Entropy of a four-state model with exclusions on the square lattice

Each site of the infinite square lattice is in one of the states a, b, c, d. Nearest neighbours must form one of the pairs aa, ab, ac, ad, in either order. All allowed configurations have weight 1. Bound κ = lim Z^(1/N), where Z sums these weights on a rectangle of N sites with free boundaries. The entropy per site is ln κ.

Bounds are rounded outwards (lower ones down, upper ones up). Gaps and percentages come from the printed numbers.

Let λₙ and μₙ be the growth factors of Z per row on an open strip and on a cylinder, with rows of n sites. Building Z column by column instead uses a matrix S that is symmetric, because the weights are mirror symmetric. Rayleigh's principle for S, with half of a strip as trial vector, gives κ^(n−m) ≥ λₙ/λₘ for odd m < n, and tr Sⁿ gives κⁿ ≤ μₙ for even n (Calkin–Wilf).

Each growth factor is the top eigenvalue of a transfer matrix T. Rows equivalent under spatial symmetry, exchanging c with d or exchanging b with c form one class, as do those joined by a slash, which continue alike. Entry (i, j) sums the weights of all rows of class j that can follow one of class i. Rows that are forbidden, or that nothing can follow, are left out.

Strip of 1, on a, b: T = [1 3; 1 0], so λ₁ = (1 + √13)/2 ≈ 2.3028.
Strip of 2, on aa, ab: T = [1 6; 1 3], so λ₂ = 2 + √7 ≈ 4.6458. Closing it changes nothing, so μ₂ = λ₂.
Strip of 3, on aaa, aab, aba, bab/bac: T = [1 6 3 9; 1 3 3 0; 1 6 0 9; 1 0 3 0] maps (43, 22, 33, 15) to (409, 208, 310, 142), so 310/33 ≤ λ₃ ≤ 409/43. Numerically, λ₃ ≈ 9.4479.
Cylinder of 3, on aaa, aab: T = [1 9; 1 6], so μ₃ = (7 + √61)/2 ≈ 7.4051.
Strip of 4, on aaaa, aaab, aaba, abab/abac, baab/baac: T = [1 6 6 18 9; 1 3 6 9 0; 1 6 3 9 9; 1 3 3 9 0; 1 0 6 0 0] maps (19, 11, 13, 9, 5) to (370, 211, 250, 172, 97), so 172/9 ≤ λ₄ ≤ 370/19. Numerically, λ₄ ≈ 19.209.
Cylinder of 4, on aaaa, aaab, abab/abac: T = [1 12 18; 1 9 9; 1 6 9] has the characteristic factor x³ − 19x² + 15x + 27, so μ₄ ≈ 18.088.
Strip of 5, on aaaaa, aaaab, aaaba, aabaa, aabab/aabac, abaab/abaac, ababa/abaca, baaab/baaac, babab/babac/bacab/bacad: T = [1 6 6 3 18 18 9 9 27; 1 3 6 3 9 9 9 0 0; 1 6 3 3 18 9 0 9 27; 1 6 6 0 0 18 9 9 0; 1 3 6 0 0 9 9 0 0; 1 3 3 3 9 9 0 0 0; 1 6 0 3 18 0 0 9 27; 1 0 6 3 0 0 9 0 0; 1 0 6 0 0 0 9 0 0] maps (15, 8, 11, 9, 6, 5, 9, 5, 4) to (588, 312, 429, 345, 231, 198, 351, 189, 162), so 189/5 ≤ λ₅ ≤ 162/4. Numerically, λ₅ ≈ 39.062.

Each eigenvalue lies between a Rayleigh quotient and the largest ratio (Tv)ᵢ/vᵢ of a positive vector (Collatz–Wielandt), and what follows uses those enclosures unrounded, or the exact values. The table takes the best m, and gives the least gap so far in ln κ over the entropy, Δ ≈ 0.711 per site. The time at n = 5 includes finding μ₅.
n | m | κ ≥ | κ ≤ | gap/Δ | time
2 | 1 | 2.0174 | 2.1555 | 9.3% | <0.01 s
3 | 1 | 2.0255 | – | 8.7% | <0.01 s
4 | 3 | 2.0331 | 2.0623 | 2.0% | <0.01 s
5 | 3 | 2.0333 | – | 2.0% | 0.01 s
6 | 5 | 2.0336 | 2.0453 | 0.81% | 0.03 s
7 | 5 | 2.0336 | – | 0.81% | 0.03 s
8 | 7 | 2.0337 | 2.0395 | 0.40% | 1 s
9 | 7 | 2.0337 | – | 0.40% | 2 s

Parity matters here: μ₃^(1/3) = 1.949 is below κ.

Altogether 2.0337 ≤ κ ≤ 2.0395, so 0.7098 ≤ ln κ ≤ 0.7128. Averaging each interaction independently, like Pauling, gives κ ≈ 4 × (7/16)² = 0.76563, whose logarithm lies 137% of Δ below the lower bound.